Ground-state bootstrap of a chain of quartic oscillators

On the whole of ℝ³, with ħ = 1, H = ½(p_x² + p_y² + p_z²) + V and
  V = (x² + y² + z²) + (x⁴ + y⁴ + z⁴) − 0.5xy + (y − z)² + 0.1x².
Bound the ground energy E₀ on both sides.

Bounds, including derived ones, are rounded outwards (lower ones down, upper ones up). Widths and growth factors come from the printed numbers, and keep two significant digits.

Expanded, V = x⁴ + y⁴ + z⁴ + 1.1x² − 0.5xy + 2y² − 2yz + 2z². The ground state is invariant under (x, y, z) → (−x, −y, −z). The partial derivatives of V are
  V_x = 4x³ + 2.2x − 0.5y
  V_y = 4y³ − 0.5x + 4y − 2z
  V_z = 4z³ − 2y + 4z
Stationarity, ⟨[H, O]⟩ = 0, gives
  O = xp_x: ⟨p_x²⟩ = 4⟨x⁴⟩ + 2.2⟨x²⟩ − 0.5⟨xy⟩
  O = yp_y: ⟨p_y²⟩ = 4⟨y⁴⟩ − 0.5⟨xy⟩ + 4⟨y²⟩ − 2⟨yz⟩
  O = zp_z: ⟨p_z²⟩ = 4⟨z⁴⟩ − 2⟨yz⟩ + 4⟨z²⟩
  O = xp_y − yp_x: −4⟨x³y⟩ + 4⟨xy³⟩ − 0.5⟨x²⟩ + 1.8⟨xy⟩ − 2⟨xz⟩ + 0.5⟨y²⟩ = 0
  O = xp_z − zp_x: −4⟨x³z⟩ + 4⟨xz³⟩ − 2⟨xy⟩ + 1.8⟨xz⟩ + 0.5⟨yz⟩ = 0
So E₀ = ⟨ε⟩, with ε = 3x⁴ + 3y⁴ + 3z⁴ + 2.2x² − xy + 4y² − 4yz + 4z².

Every state has ⟨O†O⟩ ≥ 0, and the ground state also has ⟨O†[H, O]⟩ ≥ 0, as O cannot lower its energy. For O = ∂_x + W, with a polynomial W, these are ⟨P⟩ ≥ 0 and ⟨N⟩ ≥ 0, where
  P = xV_x + W² − W_x, N = ½V_xx − 2WV_x + 0.5|∇W|², and likewise in the other variables.

From below:
  O = ∂_x + 1.8x − 0.1y: P₁ = 4x⁴ + 5.44x² − 0.86xy + 0.01y² − 1.8
  O = ∂_y − 0.1x + 2.2y − 0.5z: P₂ = 4y⁴ + 0.01x² − 0.94xy + 0.1xz + 8.84y² − 4.2yz + 0.25z² − 2.2
  O = ∂_z − 0.5y + 2.2z: P₃ = 4z⁴ + 0.25y² − 4.2yz + 8.84z² − 2.2
  ε − 0.5P₁ − 0.5P₂ − 0.5P₃ = x⁴ + y⁴ + z⁴ − 0.525x² − 0.1xy − 0.05xz − 0.55y² + 0.2yz − 0.545z² + 3.1
This equals 2.8 + vᵀGv, where the positive pivots of G's Gaussian elimination show that it is a sum of squares:
  v = (z², yz, y², xz, xy, x², 1), G = [1, 0, −0.11, 0, 0.07, −0.09, −0.2725; 0, 0.22, 0, −0.07, −0.037, −0.14, 0.1; −0.11, 0, 1, 0.037, 0, −0.09, −0.275; 0, −0.07, 0.037, 0.18, 0.14, 0, −0.025; 0.07, −0.037, 0, 0.14, 0.18, 0, −0.05; −0.09, −0.14, −0.09, 0, 0, 1, −0.2625; −0.2725, 0.1, −0.275, −0.025, −0.05, −0.2625, 0.3], pivots ≈ 1.0, 0.22, 0.99, 0.16, 0.064, 0.88, 0.0060
Hence E₀ ≥ 2.8.

From above:
  O = ∂_x + 2.5x: N₄ = −20x⁴ − 5x² + 2.5xy + 4.225
  O = ∂_y + 2.8y + 0.1z: N₅ = −22.4y⁴ − 0.8y³z + 2.8xy + 0.1xz − 16.4y² + 10.4yz + 0.4z² + 5.925
  O = ∂_z + 0.1y + 2.8z: N₆ = −0.8yz³ − 22.4z⁴ + 0.4y² + 10.4yz − 16.4z² + 5.925
  −ε − 0.2N₄ − 0.2N₅ − 0.2N₆ = x⁴ + 1.48y⁴ + 0.16y³z + 0.16yz³ + 1.48z⁴ − 1.2x² − 0.06xy − 0.02xz − 0.8y² − 0.16yz − 0.8z² − 3.215
This equals −3.86 + vᵀGv:
  v = (z², yz, y², xz, xy, x², 1), G = [1.48, 0.08, −0.08, 0, 0.04, −0.04, −0.4; 0.08, 0.16, 0.08, −0.04, −0.012, 0.02, −0.08; −0.08, 0.08, 1.48, 0.012, 0, −0.04, −0.4; 0, −0.04, 0.012, 0.08, −0.02, 0, −0.01; 0.04, −0.012, 0, −0.02, 0.08, 0, −0.03; −0.04, 0.02, −0.04, 0, 0, 1, −0.6; −0.4, −0.08, −0.4, −0.01, −0.03, −0.6, 0.645], pivots ≈ 1.5, 0.16, 1.4, 0.069, 0.069, 0.99, 0.015
Hence E₀ ≤ 3.86.

Give weight 1 to x, y and z and weight 2 to each momentum. Both conditions, for all O up to a total weight, and stationarity, for products of two such O, form a semidefinite program in the moments. Its least and greatest ⟨H⟩ bound E₀, and its duals are checked exactly. The width between the bounds is relative to the zero-point energy, E₀ − min V ≈ 3.20.

constraints | free moments | lower | upper | width | seconds
⟨V⟩ with position moments only | 21 | −0.0001 | none | — | 0.02
weight 2, without ⟨O†[H, O]⟩ ≥ 0 | 18 | 2.89 | none | — | 0.02
weight 2 (13 operators) | 18 | 2.89 | 3.70 | 0.25 | 0.03
weight 3 (32 operators) | 52 | 3.1966 | 3.217 | 0.0064 | 0.2
weight 4 (71 operators) | 109 | 3.1978414 | 3.19799 | 4.6×10⁻⁵ | 3
weight 5 (140 operators) | 225 | 3.19784483 | 3.19784491 | 2.5×10⁻⁸ | 41

Trial states give E₀ ≤ 3.234 (Hartree product) and E₀ ≤ 3.19784484 (24 oscillator states a variable). The bootstrap's upper bound passes the first at weight 3.

With constraints left out at weight 4, each bound's distance from the opposite end of the best interval, [3.19784483, 3.19784484], grows by the factor in brackets:

restriction | lower | upper
momenta appear in no product | 3.1930 (×1400) | 3.61 (×2800)
no product of two momenta | 3.197816 (×8.4) | 3.19801 (×1.1)
no O above weight 2 mixes variables | 3.197791 (×16) | 3.19818 (×2.3)
⟨O†O⟩ only without momenta | 3.04 (×46000) | 3.228 (×210)
⟨O†[H, O]⟩ ≥ 0 only to weight 3, stationarity kept | 3.1966 (×360) | 3.217 (×130)

The same constraints bound other means. The further columns are uncertified.

mean of | certified at weight 4 | a loose optimum at weight 2, without ⟨O†[H, O]⟩ ≥ 0 | Hartree product state
x² | [0.23021, 0.23036] | 0.2769 | 0.23
y² | [0.20740, 0.20746] | 0.24 | 0.20
z² | [0.20684, 0.20690] | 0.24 | 0.20
xy | [0.01045, 0.01049] | 0.017 | 0 within 10⁻⁴
yz | [0.03374, 0.03379] | 0.051 | 0 within 10⁻⁴
xz | [0.002558, 0.002588] | 0.0055 | 0 within 10⁻⁴
x⁴ | [0.14884, 0.14898] | 0.07666 | 0.15
p_x² | [1.09691, 1.09712] | 0.91 | 1.10

The loose optimum has ⟨x⁴⟩/⟨x²⟩² = 1.00, as if |x| took a single value, while the true ratio is in [2.804, 2.812]. O = 0.86x + y + 0.9z − 0.06x³ − 0.01x²y has zero mean, ⟨O[H, O]⟩ ≤ 1.2392 and ⟨O²⟩ ≥ 0.6109, so E₁ − E₀ ≤ 2.029 (diagonalization gives 2.024). The harmonic approximation min V + ½Σω, with min V ≈ 0 and ω ≈ 1.31, 1.56, 2.46, gives 2.665, which is provably too low.